Overlapping pair projectors on a graph of six sites and seven bonds

Each site has d states, and Pᵢⱼ projects two sites on the pair state (i,j) = Σₖ|kk⟩/√d. Enclose the lowest eigenvalue E₀ of
  (a) H = −P₁₂ − 2P₁₃ − P₂₄ − 3P₂₅ − 2P₃₄ − P₃₅ − 3P₅₆, with d = 4
  (b) H = −P₁₂ − 2P₁₃ − P₂₄ − 2P₂₅ − P₃₄ − 2P₃₅ − 2P₅₆, with d = 4
  (c) H = −P₁₂ − 2P₁₃ − 3P₂₄ − 2P₂₅ − 3P₃₄ − 3P₃₅ − 3P₅₆, with d = 4

Bounds, including intermediate ones, are rounded outwards (lower ones down, upper ones up). Percentages come from the rounded numbers as printed.

(a) Giving each term its own lowest eigenvalue, E₀ ≥ −13. Two projectors that share a site obey PP′P = P/d², so their ranges overlap by 1/d. Divide each bond's coupling into weights w for its two ends. Around one site, Σ wP is then at most the top eigenvalue of the Gram matrix with diagonal w and other entries √(ww′)/d. That matrix is diagonal plus rank one, so a number λ, no less than any w, is at least that eigenvalue if Σ w/(dλ − (d − 1)w) ≤ 1. Split −H into the left sides of
  P₁₂ + P₂₄ + P₂₅ ≤ 1.5, as 1/3 + 1/3 + 1/3 = 1
  2P₁₃ + 2P₃₄ + (1/2)P₃₅ ≤ 2.57, as 2/4.28 + 2/4.28 + 0.5/8.78 ≤ 0.9916
  2P₂₅ + (1/2)P₃₅ + 3P₅₆ ≤ 3.35, as 2/7.4 + 0.5/11.9 + 3/4.4 ≤ 0.9942
So E₀ ≥ −7.42.

For an upper bound, take 2a + 2b + c with a = (1,2)(3,4)(5,6), b = (1,3)(2,4)(5,6), c = (1,3)(2,5)(4,6). Two such products, drawn together, form loops, and overlap by d^(loops − pairs). Pᵢⱼ multiplies that by 1 if i and j are an odd number of steps apart on a loop, by 1/d if an even number, and by 1/d² if on different loops. So
  ⟨a|H|a⟩ = −(6 + 7/16) = −103/16
  ⟨a|b⟩ = 1/4, ⟨a|H|b⟩ = −(1/4)(9 + 4/16) = −37/16
  ⟨a|c⟩ = 1/16, ⟨a|H|c⟩ = −(1/16)(13) = −13/16
  ⟨b|H|b⟩ = −(6 + 7/16) = −103/16
  ⟨b|c⟩ = 1/4, ⟨b|H|c⟩ = −(1/4)(9 + 4/16) = −37/16
  ⟨c|H|c⟩ = −(5 + 8/16) = −11/2
and ⟨H⟩ = [4·(−103/16) + 8·(−37/16) + 4·(−13/16) + 4·(−103/16) + 4·(−37/16) − 11/2]/[4 + 8·(1/4) + 4·(1/16) + 4 + 4·(1/4) + 1] = −352/49 ≤ −7.1836.

Hence −7.42 ≤ E₀ ≤ −7.1836, a gap of 3.7% of the trial energy's depth below the spectrum's mean (at −13/16). Numerically (uncertified) E₀ ≈ −7.3414, so the upper bound has 67% of the slack.

(b) Term by term, E₀ ≥ −11. Split −H into the left sides of
  (1/2)P₁₂ + (1/2)P₁₃ ≤ 0.625, as 0.5/1 + 0.5/1 = 1
  (1/2)P₁₂ + P₂₄ + (1/2)P₂₅ ≤ 1.13, as 0.5/3.02 + 1/1.52 + 0.5/3.02 ≤ 0.9891
  (3/2)P₁₃ + P₃₄ + P₃₅ ≤ 1.83, as 1.5/2.82 + 1/4.32 + 1/4.32 ≤ 0.9949
  (3/2)P₂₅ + P₃₅ + 2P₅₆ ≤ 2.41, as 1.5/5.14 + 1/6.64 + 2/3.64 ≤ 0.9919
So E₀ ≥ −5.995.

For an upper bound, take 2a + b + c with a = (1,3)(2,4)(5,6), b = (1,2)(3,4)(5,6), c = (1,3)(2,5)(4,6). So
  ⟨a|H|a⟩ = −(5 + 6/16) = −43/8
  ⟨a|b⟩ = 1/4, ⟨a|H|b⟩ = −(1/4)(7 + 4/16) = −29/16
  ⟨a|c⟩ = 1/4, ⟨a|H|c⟩ = −(1/4)(7 + 4/16) = −29/16
  ⟨b|H|b⟩ = −(4 + 7/16) = −71/16
  ⟨b|c⟩ = 1/16, ⟨b|H|c⟩ = −(1/16)(11) = −11/16
  ⟨c|H|c⟩ = −(4 + 7/16) = −71/16
and ⟨H⟩ = [4·(−43/8) + 4·(−29/16) + 4·(−29/16) − 71/16 + 2·(−11/16) − 71/16]/[4 + 4·(1/4) + 4·(1/4) + 1 + 2·(1/16) + 1] = −74/13 ≤ −5.6923.

Hence −5.995 ≤ E₀ ≤ −5.6923, a gap of 6.0% of the trial energy's depth below the spectrum's mean (at −11/16). Numerically E₀ ≈ −5.8682, so the upper bound has 58% of the slack.

(c) Term by term, E₀ ≥ −17. Split −H into the left sides of
  P₁₂ + P₂₄ + (1/2)P₂₅ ≤ 1.33, as 1/2.32 + 1/2.32 + 0.5/3.82 ≤ 0.9930
  2P₁₃ + (3/2)P₃₄ + P₃₅ ≤ 2.41, as 2/3.64 + 1.5/5.14 + 1/6.64 ≤ 0.9919
  2P₂₄ + (3/2)P₃₄ ≤ 2.25, as 2/3 + 1.5/4.5 = 1
  (3/2)P₂₅ + 2P₃₅ + 3P₅₆ ≤ 3.52, as 1.5/9.58 + 2/8.08 + 3/5.08 ≤ 0.9947
So E₀ ≥ −9.51.

For an upper bound, take 3a + 2b + c with a = (1,3)(2,4)(5,6), b = (1,2)(3,4)(5,6), c = (1,6)(2,4)(3,5). So
  ⟨a|H|a⟩ = −(8 + 9/16) = −137/16
  ⟨a|b⟩ = 1/4, ⟨a|H|b⟩ = −(1/4)(12 + 5/16) = −197/64
  ⟨a|c⟩ = 1/4, ⟨a|H|c⟩ = −(1/4)(11 + 6/16) = −91/32
  ⟨b|H|b⟩ = −(7 + 10/16) = −61/8
  ⟨b|c⟩ = 1/16, ⟨b|H|c⟩ = −(1/16)(17) = −17/16
  ⟨c|H|c⟩ = −(6 + 11/16) = −107/16
and ⟨H⟩ = [9·(−137/16) + 12·(−197/64) + 6·(−91/32) + 4·(−61/8) + 4·(−17/16) − 107/16]/[9 + 12·(1/4) + 6·(1/4) + 4 + 4·(1/16) + 1] = −46/5 = −9.2.

Hence −9.51 ≤ E₀ ≤ −9.2, a gap of 3.8% of the trial energy's depth below the spectrum's mean (at −17/16). Numerically E₀ ≈ −9.3486, so the lower bound has 52% of the slack.